Quantum bond vibrations in a C₁₆H₁₄⁻ skeleton with two six-membered rings

In a Su–Schrieffer–Heeger model without Coulomb terms, 17 π electrons in all, each of spin ½, move on 16 carbon atoms, bonded along 1–2–3–4–5–6–7–8–9–10–11–12–7, 8–16–15–14–13–9. The one-electron matrix h has −t on each of the 17 bonds, and each t is the coordinate of its own untruncated oscillator, with the potential (t − 1)²/κ and the quantum ω. In units of an unstrained bond's hopping, κ = 0.6 and ω = 0.1. Enclose the ground energy E, counted from the free oscillators' zero-point energy.

Bounds are rounded outwards (lower ones down, upper ones up), and both terms of a bond's energy are rounded so as to lower it. The tables' gaps come from the printed numbers.

At t = 1, det(x + h) = (x − 1)(x + 1)(x¹⁴ − 16x¹² + 99x¹⁰ − 303x⁸ + 482x⁶ − 378x⁴ + 121x² − 9). The occupied Hückel levels are −2.370, −1.866, −1.663, −1.461, −1.155, −1.000, −0.750, −0.322, 0.322, the last singly, which give −20.852. A Lewis structure that doubles 1–2, 3–4, 5–6, 7–12, 8–16, 9–13, 10–11, at t = 1.6, gives E ≤ −7·2.6 = −18.2.

At any geometry the electrons' energy is at least −tr|X| + μ, with X = h − μ, and tr|X| ≤ tr(A + XA⁻¹X)/2 for every matrix A > 0. That is quadratic in the t's, so H lies above a set of softened harmonic oscillators. For μ = 0 and a diagonal A, each atom adds −A/2. A bond gains −ct², with c the mean of 1/A on its two atoms, and its ground energy is −c/(1 − κc) + (ω/2)(√(1 − κc) − 1).
A = 2.1, as in McClelland's bound, gives E ≥ −16·1.05 − 17(0.6667 + 0.0078) = −28.2665. Better, take A = 1.5 on the one atom with one bond, 2 on the twelve atoms with two bonds and 2.4 on the three atoms with three bonds:
one bond of type 1–2: c = 7/12, 1 − κc = 13/20, energy −0.8975 − 0.0097
nine bonds of type 2–2: c = 1/2, 1 − κc = 7/10, energy −0.7143 − 0.0082
five bonds of type 2–3: c = 11/24, 1 − κc = 29/40, energy −0.6322 − 0.0075
two bonds of type 3–3: c = 5/12, 1 − κc = 3/4, energy −0.5556 − 0.0067
So E ≥ −(1·1.5 + 12·2 + 3·2.4)/2 − 1·0.9072 − 9·0.7225 − 5·0.6397 − 2·0.5623 = −28.0828.

From above, relaxing the bonds to t = 1 + κp, with p the bond order, moves the levels to −3.18, −2.56, −2.30, −2.01, −1.61, −1.36, −1.07, −0.49, 0.49, at an elastic cost of 3.921. From the unrounded levels, that determinant gives E ≤ −24.762, and mixing in states with one phonon and one electron–hole pair gives E ≤ −24.814 (30 ms). The tables give upper minus lower bound relative to the upper bound's gain over Hückel, here 3.962. The choice A = |X|, with μ at the Fermi level, makes the inequality exact at one geometry, but here μ lies on the half-filled level, so |X| is singular. The first two rows are worked above, and the last bound is a separate certificate with a full matrix A.
A | E ≥ | gap
a number | −28.2665 | 87%
by number of bonds | −28.0828 | 83%
optimized (20 ms) | −25.145 | 8.4%

The optimized A leaves frequencies of 0.38 to 0.85 times ω. Against the determinant it loses 0.383, 32% of that in the potential's minimum and 68% in zero-point energy, while the phonon admixture gains 0.052. Uncertified:
bonds | relaxed t | mean t in the lower bound
1–2 | 1.50 | 1.50
2–3 | 1.30 | 1.29
3–4 | 1.41 | 1.41
4–5 | 1.35 | 1.34
5–6 | 1.40 | 1.40
6–7 | 1.32 | 1.31
7–8 | 1.27 | 1.27
7–12, 8–16 | 1.35 | 1.35
8–9, 9–10 | 1.32 | 1.32
9–13 | 1.33 | 1.33
10–11 | 1.41 | 1.40
11–12 | 1.39 | 1.39
13–14 | 1.43 | 1.43
14–15 | 1.36 | 1.36
15–16 | 1.42 | 1.42

one change | range of relaxed t | E ≥, optimized A | E ≤ | gap
ω = 0.03 | as above | −24.948 | −24.778 | 4.3%
ω = 0.3 | as above | −25.612 | −24.902 | 18%
ω = 0.5 | as above | −26.025 | −24.975 | 25%
ω = 1 | as above | −26.956 | −25.119 | 43%
κ = 0.1 | 1.05 to 1.08 | −21.609 | −21.513 | 15%
κ = 0.2 | 1.09 to 1.16 | −22.325 | −22.174 | 11%
κ = 0.3 | 1.14 to 1.25 | −23.034 | −22.835 | 10%
κ = 1.2 | 1.53 to 2.05 | −29.367 | −28.776 | 7.5%
κ = 1.5 | 1.62 to 2.34 | −31.499 | −30.761 | 7.4%